Concavity between exact solutions for a sextic potential in two dimensions

(a) A particle in two dimensions has H = −∇² + V with V = r⁶/4 − r⁴ − 3r² (ħ²/2m = 1). E₀ is its lowest energy with angular momentum ℓ = 1. Enclose E₀ using nearby potentials whose lowest states are known in closed form.
(b) As in (a), with V = r⁶/4 − r⁴ − 4r² and ℓ = 2.
(c) As in (a), with V = r⁶/4 − r⁴ − 5r² and ℓ = 3.

Bounds, including those on roots, are rounded outwards (lower ones down, upper ones up). Gaps and percentages come from the rounded numbers as printed.

(a) Writing ψ = re^(iθ)f(r) makes f a radial function in 4 dimensions, with ∇²f = f″ + 3f′/r and weight r³.

Let λ be the coefficient of r² in V, here −3. The lowest level E(λ) is a minimum of linear functions, so it is concave. With φ = e^(r²/2 − r⁴/8),
  Hφ = [(λ + 2)r² − 4]φ
  H(r²φ) = [(λ + 4)r⁴ − 8r² − 8]φ
  H(r⁴φ) = [(λ + 6)r⁶ − 12r⁴ − 24r²]φ
At λ = −2N − 2, H keeps polynomials of degree N in r², times φ. The N + 1 eigenfunctions so found have at most N nodes, so they are the lowest.

N = 0, λ = −2: E = −4.

N = 1, λ = −4: the matrix [[−4, −8], [−2, −8]] has the characteristic polynomial E² + 12E + 16, with lowest root −6 − 2√5, between −10.4722 and −10.4721.

N = 2, λ = −6: the matrix [[−4, −8, 0], [−4, −8, −24], [0, −2, −12]] has the characteristic polynomial E³ + 24E² + 96E − 192, with lowest root between −18.1157 and −18.1156.

The chord from N = 0 to 1 lies under the curve, so E₀ ≥ (1/2)(−4) + (1/2)(−10.4722) ≥ −7.2361. The chord from N = 2 to 1, continued, lies over it: E₀ ≤ (3/2)(−10.4721) − (1/2)(−18.1157) ≤ −6.6503.

A trial state does better. Take f = φ = r⁸ e^(−3r²/2), so that f′/φ = 8/r − 3r. Averaging over the normalized φ², ⟨rⁿ⁺²⟩/⟨rⁿ⟩ = (n + 20)/6, so ⟨1/r²⟩ = 1/3, ⟨r²⟩ = 10/3, ⟨r⁴⟩ = 110/9 and ⟨r⁶⟩ = 440/9. Then
  kinetic = ⟨9r² − 48 + 64/r²⟩ = 30 − 48 + 64/3 = 10/3
  potential = ⟨r⁶/4 − r⁴ − 3r²⟩ = 110/9 − 110/9 − 10 = −10
and E₀ ≤ 10/3 − 10 = −20/3 < −6.6666.

So −7.2361 ≤ E₀ ≤ −6.6666, a gap of 11% of the height above the bottom of the well (5.06). Numerically (uncertified) E₀ ≈ −7.07345. On the same scale the lower bound misses it by 3.2%, and the upper bounds −6.6503 and −6.6666 by 8.4% and 8.0%.

(b) Writing ψ = r²e^(2iθ)f(r) makes f a radial function in 6 dimensions, with ∇²f = f″ + 5f′/r and weight r⁵.

Let λ be the coefficient of r² in V, here −4. With φ = e^(r²/2 − r⁴/8),
  Hφ = [(λ + 3)r² − 6]φ
  H(r²φ) = [(λ + 5)r⁴ − 10r² − 12]φ
  H(r⁴φ) = [(λ + 7)r⁶ − 14r⁴ − 32r²]φ
At λ = −2N − 3, H keeps polynomials of degree N in r², times φ.

N = 0, λ = −3: E = −6.

N = 1, λ = −5: the matrix [[−6, −12], [−2, −10]] has the characteristic polynomial E² + 16E + 36, with lowest root −8 − 2√7, between −13.2916 and −13.2915.

N = 2, λ = −7: the matrix [[−6, −12, 0], [−4, −10, −32], [0, −2, −14]] has the characteristic polynomial E³ + 30E² + 172E − 216, with lowest root between −21.5559 and −21.5558.

The chord from N = 0 to 1 lies under the curve, so E₀ ≥ (1/2)(−6) + (1/2)(−13.2916) ≥ −9.6458. The chord from N = 2 to 1, continued, lies over it: E₀ ≤ (3/2)(−13.2915) − (1/2)(−21.5559) ≤ −9.1593.

A trial state does better. Take f = φ = r⁸ e^(−3r²/2), so that f′/φ = 8/r − 3r. Averaging over the normalized φ², ⟨rⁿ⁺²⟩/⟨rⁿ⟩ = (n + 22)/6, so ⟨1/r²⟩ = 3/10, ⟨r²⟩ = 11/3, ⟨r⁴⟩ = 44/3 and ⟨r⁶⟩ = 572/9. Then
  kinetic = ⟨9r² − 48 + 64/r²⟩ = 33 − 48 + 96/5 = 21/5
  potential = ⟨r⁶/4 − r⁴ − 4r²⟩ = 143/9 − 44/3 − 44/3 = −121/9
and E₀ ≤ 21/5 − 121/9 = −416/45 < −9.2444.

So −9.6458 ≤ E₀ ≤ −9.2444, a gap of 6.2% of the height above the bottom of the well (6.48). Numerically (uncertified) E₀ ≈ −9.51575. On the same scale the lower bound misses it by 2.0%, and the upper bounds −9.1593 and −9.2444 by 5.5% and 4.2%.

(c) Writing ψ = r³e^(3iθ)f(r) makes f a radial function in 8 dimensions, with ∇²f = f″ + 7f′/r and weight r⁷.

Let λ be the coefficient of r² in V, here −5. With φ = e^(r²/2 − r⁴/8),
  Hφ = [(λ + 4)r² − 8]φ
  H(r²φ) = [(λ + 6)r⁴ − 12r² − 16]φ
  H(r⁴φ) = [(λ + 8)r⁶ − 16r⁴ − 40r²]φ
At λ = −2N − 4, H keeps polynomials of degree N in r², times φ.

N = 0, λ = −4: E = −8.

N = 1, λ = −6: the matrix [[−8, −16], [−2, −12]] has the characteristic polynomial (E + 4)(E + 16), with lowest root −16.

N = 2, λ = −8: the matrix [[−8, −16, 0], [−4, −12, −40], [0, −2, −16]] has the characteristic polynomial E³ + 36E² + 272E − 128, with lowest root between −24.8446 and −24.8445.

The chord from N = 0 to 1 lies under the curve, so E₀ ≥ (1/2)(−8) + (1/2)(−16) ≥ −12. The chord from N = 2 to 1, continued, lies over it: E₀ ≤ (3/2)(−16) − (1/2)(−24.8446) ≤ −11.5777.

A trial state does better. Take f = φ = r⁸ e^(−3r²/2), so that f′/φ = 8/r − 3r. Averaging over the normalized φ², ⟨rⁿ⁺²⟩/⟨rⁿ⟩ = (n + 24)/6, so ⟨1/r²⟩ = 3/11, ⟨r²⟩ = 4, ⟨r⁴⟩ = 52/3 and ⟨r⁶⟩ = 728/9. Then
  kinetic = ⟨9r² − 48 + 64/r²⟩ = 36 − 48 + 192/11 = 60/11
  potential = ⟨r⁶/4 − r⁴ − 5r²⟩ = 182/9 − 52/3 − 20 = −154/9
and E₀ ≤ 60/11 − 154/9 = −1154/99 < −11.6565.

So −12.0000 ≤ E₀ ≤ −11.6565, a gap of 4.2% of the height above the bottom of the well (8.23). Numerically (uncertified) E₀ ≈ −11.88932. On the same scale the lower bound misses it by 1.3%, and the upper bounds −11.5777 and −11.6565 by 3.8% and 2.8%.